A sum of squares for a Heisenberg magnet on a graph of nine sites and ten bonds

Site i has spin sᵢ and spin vector Sᵢ (ħ = 1). Enclose the lowest eigenvalue E₀ of
  (a) H = S₁·S₂ + 3S₂·S₃ + 3S₂·S₄ + 2S₃·S₄ + S₄·S₅ + S₅·S₆ + 2S₆·S₇ + 3S₆·S₈ + 3S₇·S₈ + S₈·S₉, with all spins 1/2
  (b) H = 2S₁·S₂ + 4S₂·S₃ + 3S₂·S₄ + 4S₃·S₄ + 3S₄·S₅ + 3S₅·S₆ + 4S₆·S₇ + 3S₆·S₈ + 4S₇·S₈ + 2S₈·S₉, with all spins 1/2

Bounds are rounded outwards (lower ones down, upper ones up). Percentages come from the rounded numbers as printed.

(a) The aim is to write the energy as a constant plus squares A†A, whose means cannot be negative. Write [i j] for 4Sᵢ·Sⱼ. For spins ½, [i j]² = 3 − 2[i j] and [i j][j k] + [j k][i j] = 2[i k]. H is unchanged by the site permutation (1 9)(2 8)(3 7)(4 6). Average the ground state over the group that this generates, and write ≃ between operators that then have equal means. Let K = 4H ≃ 2[1 2] + 6[2 3] + 6[2 4] + 4[3 4] + 2[4 5], and take
  A₁ = 8 + [6 7] + 2[6 8] + 2[7 8] + [8 9]
    A₁² = 94 + 22[6 7] + 28[6 8] + 28[7 8] + 14[8 9] + 2[6 7][8 9] + 4[6 9] + 4[7 9] ≃ 94 + 22[3 4] + 28[2 4] + 28[2 3] + 14[1 2] + 2[1 2][3 4] + 4[1 4] + 4[1 3]
  A₂ = 2 + [4 5] + 2[4 6] + [5 6]
    A₂² = 22 + 6[4 5] + 2[4 6] + 6[5 6] ≃ 22 + 12[4 5] + 2[4 6]
  A₃ = 3[6 7] − 4[6 9] − 4[7 9] − 5[8 9]
    A₃² = 198 + 14[6 7] − 56[7 9] − 56[6 9] − 30[6 7][8 9] + 40[6 8] + 40[7 8] − 50[8 9] ≃ 198 + 14[3 4] − 56[1 3] − 56[1 4] − 30[1 2][3 4] + 40[2 4] + 40[2 3] − 50[1 2]
Let W = 14A₁² + 12A₂² + A₃², and compare it with the energy term by term:
operator | coefficient in W | in 72K
[1 2] | 14·14 − 50 = 146 | 144
[2 3] | 14·28 + 40 = 432 | 432
[2 4] | 14·28 + 40 = 432 | 432
[3 4] | 14·22 + 14 = 322 | 288
[4 5] | 12·12 = 144 | 144
[1 2][3 4] | 14·2 − 30 = −2 | 0
[1 4] | 14·4 − 56 = 0 | 0
[1 3] | 14·4 − 56 = 0 | 0
[4 6] | 12·2 = 24 | 0
1 | 14·94 + 12·22 + 198 = 1778 | 0
So 72K ≃ W − 1778 − 2[1 2] − 34[3 4] + 2[1 2][3 4] − 24[4 6]. As ⟨W⟩ ≥ 0 and each bracket is −3 or 1, 4E₀ ≥ (−1778 − 2 − 34 − 6 − 24)/72 = −461/18 ≥ −25.6112.

For an upper bound, take −a + b + c, where a = (1,4)(2,3)(5,6)(7,8), b = (1,7)(2,3)(4,5)(6,8), c = (1,9)(2,3)(4,5)(7,8) are products of singlets (↑↓ − ↓↑)/√2, with the free spin up. Between two of them, Sᵢ·Sⱼ is −3/4 or 3/4 times the overlap if their bonds link i to j in an odd or even number of steps, and otherwise 0. So
  ⟨a|H|a⟩ = (3/4)(−3 − 1 − 3) = −21/4
  ⟨a|b⟩ = −1/4, ⟨a|H|b⟩ = (−3/16)(−3 − 1 − 1 + 2 − 3 − 3) = 27/16
  ⟨a|c⟩ = −1/4, ⟨a|H|c⟩ = (−3/16)(−3 − 1 − 1 − 3) = 3/2
  ⟨b|H|b⟩ = (3/4)(−3 − 1 − 3) = −21/4
  ⟨b|c⟩ = 1/4, ⟨b|H|c⟩ = (3/16)(−3 − 1 + 2 − 3 − 3 − 1) = −27/16
  ⟨c|H|c⟩ = (3/4)(−3 − 1 − 3) = −21/4
and ⟨H⟩ = [−21/4 − 2·(27/16) − 2·(3/2) − 21/4 + 2·(−27/16) − 21/4]/[1 − 2·(−1/4) − 2·(−1/4) + 1 + 2·(1/4) + 1] = −17/3 ≤ −5.6666.

Hence −6.4028 ≤ E₀ ≤ −5.6666, a gap of 13% of the trial energy's depth below the spectrum's mean (at 0). Numerically (uncertified) E₀ ≈ −6.0839, so the upper bound has 57% of the slack.

(b) Average as before. Let K = 4H ≃ 4[1 2] + 8[2 3] + 6[2 4] + 8[3 4] + 6[4 5], and take
  A₁ = 4[2 3] − 3[3 4] − 8[3 5] − 5[4 5]
    A₁² = 342 − 32[2 3] − 24[2 4] − 64[2 5] − 40[2 3][4 5] + 62[3 4] − 2[4 5] − 98[3 5]
  A₂ = 9 + [1 2] + 2[2 3] + 2[2 4] + 2[3 4] + [4 5]
    A₂² = 123 + 16[1 2] + 36[2 3] + 36[2 4] + 36[3 4] + 16[4 5] + 4[1 3] + 4[1 4] + 4[1 2][3 4] + 2[1 2][4 5] + 4[2 3][4 5] + 4[2 5] + 4[3 5]
  A₃ = 4[1 2] + 4[1 3] + 3[2 3] − 4[3 4] − 2[4 5]
    A₃² = 183 − 8[1 2] + 14[2 3] − 8[1 3] − 32[1 2][3 4] − 16[1 2][4 5] − 32[1 4] − 16[1 3][4 5] − 24[2 4] − 12[2 3][4 5] − 32[3 4] + 16[3 5] − 8[4 5]
  A₄ = 4 + [4 5] + [5 6]
    A₄² = 22 + 6[4 5] + 6[5 6] + 2[4 6] ≃ 22 + 12[4 5] + 2[4 6]
Let W = A₁² + 16A₂² + 2A₃² + 16A₄²:
operator | in W | in 72K
[1 2] | 16·16 + 2·(−8) = 240 | 288
[2 3] | −32 + 16·36 + 2·14 = 572 | 576
[2 4] | −24 + 16·36 + 2·(−24) = 504 | 432
[3 4] | 62 + 16·36 + 2·(−32) = 574 | 576
[4 5] | −2 + 16·16 + 2·(−8) + 16·12 = 430 | 432
[2 5] | −64 + 16·4 = 0 | 0
[2 3][4 5] | −40 + 16·4 + 2·(−12) = 0 | 0
[3 5] | −98 + 16·4 + 2·16 = −2 | 0
[1 3] | 16·4 + 2·(−8) = 48 | 0
[1 4] | 16·4 + 2·(−32) = 0 | 0
[1 2][3 4] | 16·4 + 2·(−32) = 0 | 0
[1 2][4 5] | 16·2 + 2·(−16) = 0 | 0
[1 3][4 5] | 2·(−16) = −32 | 0
[4 6] | 16·2 = 32 | 0
1 | 342 + 16·123 + 2·183 + 16·22 = 3028 | 0
So 72K ≃ W − 3028 + 48[1 2] + 4[2 3] − 72[2 4] + 2[3 4] + 2[4 5] + 2[3 5] − 48[1 3] + 32[1 3][4 5] − 32[4 6]. Thus 4E₀ ≥ (−3028 − 144 − 12 − 72 − 6 − 6 − 6 − 48 − 96 − 32)/72 = −575/12 ≥ −47.9167.

For an upper bound, take 2a + 2b + c − d, where a = (1,2)(3,4)(5,6)(7,8), b = (2,3)(4,5)(6,7)(8,9), c = (1,2)(3,4)(6,7)(8,9), d = (1,2)(3,4)(5,6)(8,9). So
  ⟨a|H|a⟩ = (3/4)(−2 − 4 − 3 − 4) = −39/4
  ⟨a|b⟩ = 1/16, ⟨a|H|b⟩ = (3/64)(−2 − 4 + 3 − 4 − 3 − 3 − 4 + 3 − 4 − 2) = −15/16
  ⟨a|c⟩ = 1/4, ⟨a|H|c⟩ = (3/16)(−2 − 4 − 3 − 4 + 3 − 4 − 2) = −3
  ⟨a|d⟩ = −1/2, ⟨a|H|d⟩ = (−3/8)(−2 − 4 − 3 − 4 − 2) = 45/8
  ⟨b|H|b⟩ = (3/4)(−4 − 3 − 4 − 2) = −39/4
  ⟨b|c⟩ = 1/4, ⟨b|H|c⟩ = (3/16)(−2 − 4 + 3 − 4 − 3 − 4 − 2) = −3
  ⟨b|d⟩ = −1/8, ⟨b|H|d⟩ = (−3/32)(−2 − 4 + 3 − 4 − 3 − 3 − 4 − 2) = 57/32
  ⟨c|H|c⟩ = (3/4)(−2 − 4 − 4 − 2) = −9
  ⟨c|d⟩ = −1/2, ⟨c|H|d⟩ = (−3/8)(−2 − 4 − 3 − 4 − 2) = 45/8
  ⟨d|H|d⟩ = (3/4)(−2 − 4 − 3 − 2) = −33/4
and ⟨H⟩ = [4·(−39/4) + 8·(−15/16) + 4·(−3) − 4·(45/8) + 4·(−39/4) + 4·(−3) − 4·(57/32) − 9 − 2·(45/8) − 33/4]/[4 + 8·(1/16) + 4·(1/4) − 4·(−1/2) + 4 + 4·(1/4) − 4·(−1/8) + 1 − 2·(−1/2) + 1] = −1341/128 ≤ −10.4765.

Hence −11.9792 ≤ E₀ ≤ −10.4765, a gap of 14% of the trial energy's depth below the spectrum's mean (at 0). Numerically E₀ ≈ −10.8518, so the lower bound has 75% of the slack.